Bounds on the spin states of two spin-1/2 ions joined by a ligand at 100°

The cluster has four orbitals and six electrons, with model parameters in eV:
- ions A and B: orbital d₁ at ε = −1; U = 4
- ligand L: orbitals x and y at ε = −6; U = 3, J = 0.6
Each atom has Σ εᵢnᵢ + U Σ nᵢ↑nᵢ↓, plus Kanamori's (U − 5J/2)nᵢnⱼ − 2J Sᵢ·Sⱼ + J(c†ᵢ↑c†ᵢ↓cⱼ↓cⱼ↑ + h.c.) for each pair of its orbitals. The hopping −t Σσ (c†ᵢσ cⱼσ + h.c.) has t = 0.46 for A(d₁)–L(x); t = −0.46 for B(d₁)–L(x); t = 0.39 for A(d₁)–L(y) and B(d₁)–L(y); t = −0.1 for A(d₁)–B(d₁).

E(S) is this finite model's lowest energy with total spin S, measured from −14 eV, the rounded minimum without hopping. Which spin is lowest, and how much of the Hilbert space does a proof need?

Bounds are rounded outwards (lower ones down, upper ones up, after a tiny safety margin that can shift even round values). Unless stated otherwise, differences and percentages come from the printed numbers.

Write n(s) for an atom with n electrons and spin s. The atomic multiplets used below are
- A and B: 0(0) at 0; 1(1/2) at −1; 2(0) at 2
- L: 2(1) at −10.8; 2(0) at −9.6 and −8.4; 3(1/2) at −12; 4(0) at −12

Sort the states of spin S into classes by the multiplet on each atom, merging classes that differ by a symmetry of the bond pattern. If a state's parts have lengths xₖ, then ⟨H⟩ ≥ Σ fₖxₖ² − 2Σ τₖₗxₖxₗ, where fₖ is class k's atomic energy and τₖₗ, for l < k, is the norm of the hopping between two classes. So this comparison matrix's lowest eigenvalue bounds E(S) from below. The matrix has five classes for S = 0 and three classes for S = 1. Hopping within a class lowers f by the amount shown.

class | A L B | f | τ to earlier rows, S = 0 | τ to earlier rows, S = 1 | x² at the bound, S = 0 | true weight
1 | 1(1/2) 4(0) 1(1/2) | 0 | – | – | 0.900 | 0.930
2 | 2(0) 3(1/2) 1(1/2) | 3 | 0.853 to 1, 0.100 within | 0.853 to 1, 0.100 within | 0.087 | 0.067
3 | 2(0) 4(0) 0(0) | 4 | 0.200 to 1, 0.853 to 2 | no such state | 0.011 | 0.002
4 | 2(0) 2(1) 2(0) | 7.2 | no such state | 0.853 to 2 | – | –
5 | 2(0) 2(0) 2(0) | 8.4 | 0.853 to 2 | no such state | 0.0008 | 0.0007
6 | 2(0) 2(0) 2(0) | 9.6 | 0.853 to 2 | no such state | 0.0007 | <10⁻⁵

With their entries unrounded, the matrices' lowest eigenvalues are at least −0.2879 and −0.2392. Next, keep all states below a cut in f. Alone they give an upper bound. Keeping their coupling to the rest, whose own block is replaced by floors from its comparison matrix, gives a lower bound. For S = 0 the cuts keep 1 and 7 of 10 states. The last row is a verified diagonalization, and the others took 0.04 s in all.

method | E(0) | E(1)
classes by charge alone | ≥ −0.2827 | ≥ −0.2392
classes by multiplet | ≥ −0.2879 | ≥ −0.2392
cut at 1 eV | [−0.288, 0.001] | [−0.240, 0.001]
cut at 6 eV | [−0.2370, −0.2314] | [−0.2332, −0.2267]
all states | [−0.23695, −0.23694] | [−0.23319, −0.23318]

For S = 0 the multiplet bound misses the last row's upper end by 0.05096 eV, or 22% of |E(0)|, which measures the gain from hopping. Making the true state's couplings between classes all negative accounts for 8% of the unrounded slack; that part is interference around loops of classes. Finer classes needn't help: for S = 0, splitting the charge classes by multiplet lowers the bound. The ground state is a singlet, and the triplet is 3.75 to 3.77 meV higher. Given its upper bound, the rows down to the cut at 6 eV already exclude the other spin shown.

With every hopping scaled, the bound by multiplet and a numerical eigenvector give these brackets.

factor | E(0) | E(1) | width/|E(0)|
0.25 | [−0.01632, −0.01565] | [−0.01524, −0.01513] | 4.3%
0.5 | [−0.0676, −0.0617] | [−0.06091, −0.06007] | 9.6%
1.5 | [−0.674, −0.504] | [−0.519, −0.501] | 34%
2 | [−1.205, −0.842] | [−0.878, −0.842] | 43%